A stack of two layers of electrons

Fermions with the Coulomb interaction fill parallel planes, each with density 1/(πr_s²) and a neutralizing background in that plane, with no tunnelling. In Hartree units, we bound the ground-state energy per particle, ε, for d = 15, 50 and 100.

Layer | Height z | Charge | r_s | Flavours | Principal masses
1 | 0 | −1 | 50 | 2 | 1, 9
2 | d | −1 | 50 | 2 | 1, 9

Bounds on ε are rounded outwards (lower ones down, upper ones up). Gaps and the trial's gain come from the printed numbers.

A layer with ν flavours has kinetic energy at least t = 1/(ν m r_s²), and its Fermi sea has the exchange energy −8/(3π√ν r_s), with m the masses' geometric mean and exchange reduced by the ellipse. From above, each layer is independently a sea, a polarized sea or a crystal (a polarized determinant of Gaussians on a triangular lattice). Let x be its share of the particles.

Layer | Share x | t | Exchange | Best state | Kinetic | Potential
1 | 1/2 | 0.0000667 | −0.0112 | crystal | 0.00100 | −0.02119
2 | 1/2 | 0.0000667 | −0.0112 | crystal | 0.00100 | −0.02119
So Σxt = 0.000067 and ε ≤ −0.0201.

From below (Onsager, Lieb–Narnhofer), smear each charge of layer i, and its background, over a ball of radius Rᵢ, and let zᵢⱼ be the layers' distances. By Newton's theorem that can only lower repulsion. The smeared energy is positive, once the self-energies 3x/(5R) are added. A sheet's potential is −2πn|z|, so unsmearing the backgrounds costs xᵢ⟨|zᵢⱼ + h − h′| − zᵢⱼ⟩/r_s,j² for each ordered pair of layers, h and h′ being heights in their balls. Within a layer that's 18xR/(35r_s²). For hollow shells 3/5 and 18/35 become 1/2 and 2/3.

d = 15 | 1 | 2
R | 40 | 40
R/r_s | 0.80 | 0.80
self-energy | 0.007500 | 0.007500
own background | 0.004114 | 0.004114
The overlap 1–2 (40 + 40 > 15) costs 0.003543. So ε ≥ 0.000067 − 0.015000 − 0.008228 − 0.003543, which certifies −0.0268.

d = 50 | 1 | 2
R | 48 | 48
R/r_s | 0.96 | 0.96
self-energy | 0.006250 | 0.006250
own background | 0.004937 | 0.004937
The overlap 1–2 (48 + 48 > 50) costs 0.000409. So ε ≥ 0.000067 − 0.012500 − 0.009874 − 0.000409, which certifies −0.0228.

d = 100 | 1 | 2
R | 54 | 54
R/r_s | 1.1 | 1.1
self-energy | 0.005556 | 0.005556
own background | 0.005554 | 0.005554
The overlap 1–2 costs less than 0.000001. So ε ≥ 0.000067 − 0.011112 − 0.011108 − 0.000001, which certifies −0.0222.

ε ≥ | d = 15 | d = 50 | d = 100
equal shells | −0.0280 (R = 32) | −0.0237 (R = 38) | −0.0231 (R = 43)
unequal shells | −0.0280 | −0.0237 | −0.0231
unequal balls | −0.0268 | −0.0228 | −0.0222
best gap/0.0202, the trial's gain over Σxt | 33% | 13% | 10%